Second-order bounds on the electron repulsion of cyclooctatetraene

Cyclooctatetraene, C₈H₈, is the planar ring CH–CH–CH–CH–CH–CH–CH–CH, numbered 1 to 8 in that order. The ring atoms lie on a circle in the yz plane, with z pointing from its centre to the middle of C1–C2 and numbers increasing from +z towards +y, and outside bonds are radial. Its bonds, and their symmetric copies, are C1–C2 = 1.35, C2–C3 = 1.47 and C–H = 1.09 Å. Ĥ is the Coulomb Hamiltonian of 8 π electrons (48 more are frozen) in 8 orbitals: π₁² π₂² π₃² π₄² of Hartree–Fock (RHF) in cc-pVDZ, and the 4 virtual π combinations closest to the STO-3G space. Its rounded integrals define a finite-basis problem, not the continuum one. Energies are in Eh, with totals counted from E(RHF) = −307.525 Eh. The Fock levels are π₁ −0.482, π₂ −0.401, π₃ −0.401, π₄ −0.262, π₅ 0.113, π₆ 0.325, π₇ 0.325 and π₈ 0.466. Percentages are uncertified weights of vectors in excitations i → a of the RHF determinant (only the largest are listed).

ψ is the lowest of 468 ¹Ag states (in D₂h), and A is the electron repulsion, Σ1/r_ij over pairs of the 8 active electrons (in Eh). Operators are projected on these states. Enclose ⟨A⟩ in ψ with a width quadratic in the error of the trial states φ: the normalized Møller–Plesset wavefunctions through a given order. A sharp floor under the second level may be used. Bounds are rounded outwards. Widths are taken from the printed bounds; other table entries, intermediate steps and diagnostics use unrounded values.

As exceptions, shares of the width and ratios quoted in the text come from the printed numbers. The bound s on the sine of φ's angle to ψ is rounded up.

On the ¹Ag states, verified factorizations give A₋ = 5.87 ≤ A ≤ A₊ = 8.64. The second ¹Ag level (66% π₄² → π₅²), rounded down, is β = 0.112. A verified Cholesky factorization of Ĥ − β plus a rank-one term proves that only ψ lies below it (this step needs the whole matrix, and is not timed below). Let E and a be the means in φ, r = (Ĥ − E)φ, σ = ‖r‖ and f = (A − a)φ. By Temple and Eckart, the sine of φ's angle to ψ is at most s = σ/√(σ² + (β − E)²).

For x ⊥ φ, subtracting [Ĥ, |x⟩⟨φ| − |φ⟩⟨x|] from A leaves ⟨A⟩ unchanged since ψ is an eigenstate (the hypervirial theorem). In φ, the mean becomes a′ = a − 2⟨r, x⟩ and the spread ρ = ‖f − Kx‖, where K is Ĥ − E projected off φ. Splitting ψ along and across φ then puts ⟨A⟩ between a′ ∓ 2sρ + s²(A∓ − a′ ∓ 2σ‖x‖), and solving Kx ≈ f removes the term linear in s.

Order 6 has E = −0.1059 and σ = 0.009163, so s = 0.009163/√(0.009163² + 0.2179²) ≈ 0.0421. It has a = 6.08175, ‖f‖ = 0.2137 and ⟨r, f⟩ = 0.000660. On f, K has mean 0.79797 and root mean square 0.82302, so the best multiple is x = (0.79797/0.82302²) f = 1.18 f, with ρ = 0.2137×√(1 − (0.79797/0.82302)²) ≈ 0.0523. With x minimizing ρ among m vectors f, Kf, …:
m | ms | ρ | ‖x‖ | a′ | 2sρ | lower | upper
0 | – | 0.214 | 0 | 6.08175 | 0.0180 | 6.063 | 6.105
1 | 2 | 0.0523 | 0.252 | 6.08020 | 0.00440 | 6.075 | 6.090
2 | 9 | 0.0187 | 0.286 | 6.07999 | 0.00157 | 6.0780 | 6.0861
4 | 16 | 0.00572 | 0.296 | 6.07995 | 0.000481 | 6.0790 | 6.0850
8 | 23 | 0.00106 | 0.298 | 6.07986 | 8.93×10⁻⁵ | 6.0793 | 6.0845
16 | 32 | 5.41×10⁻⁶ | 0.299 | 6.07983 | 4.54×10⁻⁷ | 6.0794 | 6.0844

At m = 8 the bounds are 6.07986 − 8.93×10⁻⁵ − 0.00176×(0.210 + 0.0055) and 6.07986 + 8.93×10⁻⁵ + 0.00176×(2.560 + 0.0055). The two terms in ρ are then 3.4% of the width, against 86% at m = 0. The last x is 12% RHF, 7.1% π₂ π₄ → π₅ π₇ and 7.1% π₃ π₄ → π₅ π₆, and its largest contributions to a′ − a are −0.00014 (π₄² → π₅²), −0.00014 (RHF) and −0.00013 (π₂² π₄² → π₅² π₇²).

Diagonalization gives 6.07983, from which these errors are counted. Each row uses the first m within 15% of its best width (before clipping to A's range), and the last column divides its width by 0.184, the distance from RHF's 6.264 to the uncertified true 6.080 (A₋ or A₊ marks a bound no better than that):
φ | dimension | σ | s | error of a | of the last a′ | width at m = 0 | m used | lower | upper | relative width
RHF | 1 | 0.280 | 0.929 | 0.18 | −0.076 | 2.8 | 1 | A₋ | A₊ | 15
order 1 | 47 | 0.128 | 0.553 | 0.078 | −0.0080 | 1.3 | 2 | 5.94 | 6.93 | 5.4
order 2 | 321 | 0.0729 | 0.327 | 0.037 | −0.0015 | 0.60 | 2 | 6.03 | 6.39 | 2.0
order 3 | 465 | 0.0437 | 0.199 | 0.018 | −0.00037 | 0.29 | 4 | 6.06 | 6.19 | 0.71
order 4 | 468 | 0.0260 | 0.119 | 0.0088 | −8.6×10⁻⁵ | 0.15 | 4 | 6.075 | 6.119 | 0.24
order 6 | 468 | 0.00916 | 0.0421 | 0.0019 | 5.3×10⁻⁶ | 0.042 | 8 | 6.0793 | 6.0845 | 0.028
order 8 | 468 | 0.00349 | 0.0160 | 0.00034 | 3.9×10⁻⁶ | 0.015 | 8 | 6.07975 | 6.08053 | 0.0042

From order 1 to order 8, s falls 35-fold, the plain width 87-fold and the corrected one 1300-fold. The RHF value, 6.264342, is first excluded by order 3, and order 8 proves that correlation in this space lowers ⟨A⟩ by 0.18381 to 0.18460 Eh.